Two electrons in an oblate quantum dot

Two electrons in a trap with frequencies 1, 1 and 2 have the relative Hamiltonian H = p² + ¼[x² + y² + 4z²] + λ/r on ℝ³, in oscillator units, with λ = 6. E₁ ≤ E₂ ≤ … are its singlet levels that are even in z, with angular momentum 0 about that axis.

Bounds, including ρ, are rounded outwards (lower ones down, upper ones up). Gaps come from the printed numbers.

At λ = 0, the levels 2(i + ½) + (j + 1), with i even and j = 0, 2, …, begin with 2 at (0, 0), 4 at (0, 2), 6 at (0, 4), 6 at (2, 0), 8 at (0, 6), 8 at (2, 2) and 10 at (0, 8). The tangent 6/r ≥ 9/2.41 − 3r²/2.41³ takes 0.8573 off each squared trap frequency, leaving modes 1.7728 and 0.3778. So E₁ ≥ 4.998 from 3.7344 + 0.5 × 1.7728 + 1 × 0.3778 and E₂ ≥ 5.754 from 3.7344 + 0.5 × 1.7728 + 3 × 0.3778.

Trial functions are rᵏ Y(l, m = 0) exp(−0.35r²), with θ the angle from the z axis and |l| ≤ k ≤ D. H sends rᵏ to [l(l + 1) − k(k + 1)]rᵏ⁻² + λrᵏ⁻¹ + (1.4k + 2.1)rᵏ + (−0.24 + 0.75 cos²θ)rᵏ⁺², and between l = 0, 2 and 4, cos²θ has diagonal 1/3, 11/21, 39/77 and couplings √(4/45) and √(16/245).

Levels rise with λ, and if Eₙ₊₁ ≥ ρ, a state with mean η < ρ and variance σ² proves Eₙ ≥ η − σ²/(ρ − η). So start from E₇ ≥ 10, and raise λ while the Ritz value of E₆ (D = 28) stays under that.
λ | Ritz values just below η | η − σ²/(ρ − η) | from here on
3.8 | 6.17, 7.74, 8.20, 9.46 | 9.9338 − (6.9×10⁻¹¹)/(10 − 9.9338) | E₆ ≥ 9.933
4.9 | 5.09, 6.71, 8.22, 8.72 | 9.8704 − (2.0×10⁻¹¹)/(9.933 − 9.8704) | E₅ ≥ 9.87
6 | 5.60, 7.22, 8.70 | 9.2180 − (3.4×10⁻¹²)/(9.87 − 9.2180) | E₄ ≥ 9.217

At λ = 6, take ρ = 9.217. On the lowest three Ritz vectors, each negative eigenvalue μ of H − ρ against (H − ρ)² gives one of Lehmann's lower bounds ρ + 1/μ, from E₃ down. E₁'s gap is relative to its Coulomb shift 3.60.
D | functions | E₃ | E₂ | E₁ | σ² for E₁ | gap | time
4 | 9 | [7.25, 9.05] | [5.60, 7.51] | [1.50, 5.63] | 0.17 | 115% | 8 ms
6 | 16 | [7.59, 8.82] | [6.69, 7.27] | [5.5884, 5.5983] | 0.019 | 0.28% | 10 ms
8 | 25 | [8.30, 8.72] | [7.198, 7.229] | [5.59572, 5.59621] | 0.0016 | 0.014% | 20 ms
12 | 49 | [8.6882, 8.6954] | [7.22411, 7.22430] | [5.5960670, 5.5960688] | 6.2×10⁻⁶ | 5.0×10⁻⁵% | 20 ms
16 | 81 | [8.695004, 8.695054] | [7.22427370, 7.22427452] | [5.596068376, 5.596068382] | 1.7×10⁻⁸ | 1.7×10⁻⁷% | 40 ms
For E₁ alone, ρ = 5.754 would have served too. E₁'s trial state has weights 0.7634, 0.2129, 0.0220, 0.0016 in l = 0, 2, 4, 6, and under 0.0001 in each other l.